Seven pairs in 14 random-matrix levels, with constant pairing

A grain has 14 twofold levels at ε₁, …, ε₁₄ = 0, 0.7, 1.6, 2.5, 4.6, 4.8, 5.9, 7.8, 8.6, 8.9, 9.9, 10.4, 11.2, 13. With b_i† creating a pair in level i and n_i = b_i†b_i = 0 or 1, H = Σ 2ε_i n_i − Σ G_ij b_i†b_j, where G_ij = 0.5 for all i and j. Bound the lowest energy E of 14 electrons that are all paired (3,432 states).

After allowing for any numerical error, bounds are rounded outwards (lower ones down, upper ones up). Gaps come from the printed numbers.

The best single filling of seven levels gives E ≤ 40.2 − 3.5 = 36.7. Second-order perturbation theory lowers that by 0.5²/3.8 + 0.5²/5.4 + 0.5²/6 + 0.5²/6 + … (49 terms) ≈ 1.037, to 35.663, which the bounds below show to be over E. ⟨H⟩ is linear in the positive matrix P_ij = ⟨b_i†b_j⟩ of trace 7, and a single pair's energies are ≥ −1.46, 0.84, 2.67, 4.55, …, so E ≥ 7·(−1.46) = −10.22. Yang's cap of 7·8/14 = 4 on P's eigenvalues gives E ≥ 4·(−1.46) + 3·0.84 ≥ −3.32.

Projected BCS gives E ≤ 34.460 and diagonalization gives E ≤ 34.353, a gain of 2.347 on the single filling, and gaps are shares of that. Minimizing ⟨H⟩ under more and more conditions that every state obeys (⪰ 0 marks a Gram matrix) gives lower bounds:
(1) P ⪰ 0, ⟨n_i⟩ ≤ 1 and Σ⟨n_i⟩ = 7 (105 moments, 40 ms): E ≥ 6.969, gap 1167%. This optimum has |P(1,2)| = 1.00, above √((1 − ⟨n₁⟩)(1 − ⟨n₂⟩)) = √((1 − 1.00)(1 − 1.00)), which (2) forbids.
(2) Holes, ⟨b_i b_j†⟩ ⪰ 0 (105 moments, 40 ms): E ≥ 32.905, gap 62%.
(3) Positive density matrices for all 91 sets of two levels (196 moments, 0.3 s): E ≥ 32.905, no gain to these digits.
(4) ⟨n_i n_j⟩ ⪰ 0 and Σ_j ⟨n_i n_j⟩ = 7⟨n_i⟩ (196 moments, 0.3 s): E ≥ 34.195, gap 6.7%.
(5) The 28 matrices ⟨m b_i†b_j + (1 − m) b_j b_i†⟩ ⪰ 0, with m = n_k or 1 − n_k and i, j ≠ k (196 moments, 0.4 s): E ≥ 34.195, no gain to these digits.
(6) Both halves of (5) separately, with Σ_(k≠i,j) ⟨n_k b_i†b_j⟩ = 6 P_ij for i ≠ j (1,288 moments, 2 s): E ≥ 34.213, gap 6.0%.
At (5), dropping (2) gives 34.117, (3) gives 33.000 and (4) gives 33.504.

Some of the moments at some of these optima (uncertified), beside the trial states':
optimum | (1) | (2) | (4) | (6) | projected BCS | diagonalization
⟨n₁⟩ | 1.00 | 0.94 | 0.98 | 0.98 | 0.98 | 0.98
⟨n₄⟩ | 1.00 | 0.84 | 0.96 | 0.96 | 0.96 | 0.96
⟨n₅⟩ | 1.00 | 0.58 | 0.90 | 0.90 | 0.91 | 0.91
⟨n₆⟩ | 0.90 | 0.57 | 0.89 | 0.89 | 0.90 | 0.90
⟨n₇⟩ | 0.41 | 0.53 | 0.79 | 0.79 | 0.81 | 0.80
⟨n₈⟩ | 0.17 | 0.48 | 0.18 | 0.18 | 0.16 | 0.16
⟨n₉⟩ | 0.13 | 0.40 | 0.11 | 0.11 | 0.10 | 0.10
⟨n₁₀⟩ | 0.12 | 0.34 | 0.09 | 0.09 | 0.08 | 0.09
⟨n₁₁⟩ | 0.09 | 0.19 | 0.06 | 0.06 | 0.05 | 0.06
⟨n₁₄⟩ | 0.04 | 0.06 | 0.02 | 0.02 | 0.02 | 0.02
P(7,1) | 0.64 | 0.17 | 0.06 | 0.06 | 0.06 | 0.06
P(7,6) | 0.61 | 0.45 | 0.13 | 0.13 | 0.13 | 0.12
P(7,8) | 0.26 | 0.49 | 0.29 | 0.28 | 0.22 | 0.24
P(7,9) | 0.23 | 0.44 | 0.21 | 0.21 | 0.18 | 0.19
P(7,14) | 0.13 | 0.17 | 0.08 | 0.08 | 0.09 | 0.08
P's top eigenvalue | 7.00 | 3.68 | 1.75 | 1.75 | 1.66 | 1.68

So E is 34.213 to 34.353, with the lower bound from step (6), whose own certificate isn't printed. Other sectors are bounded by separate runs of step (6) and of the trial states. With levels 7 and 8 blocked by single electrons (energy 5.9 + 7.8) and six pairs in the rest, the total is 38.078 to 38.100. Breaking that pair changes the energy by 3.725 to 3.887, against 1.9 without interaction. With levels 6 and 8 blocked by single electrons (energy 4.8 + 7.8) and six pairs in the rest, the total is 39.044 to 39.075. Breaking that pair changes the energy by 4.691 to 4.862, against 3 without interaction.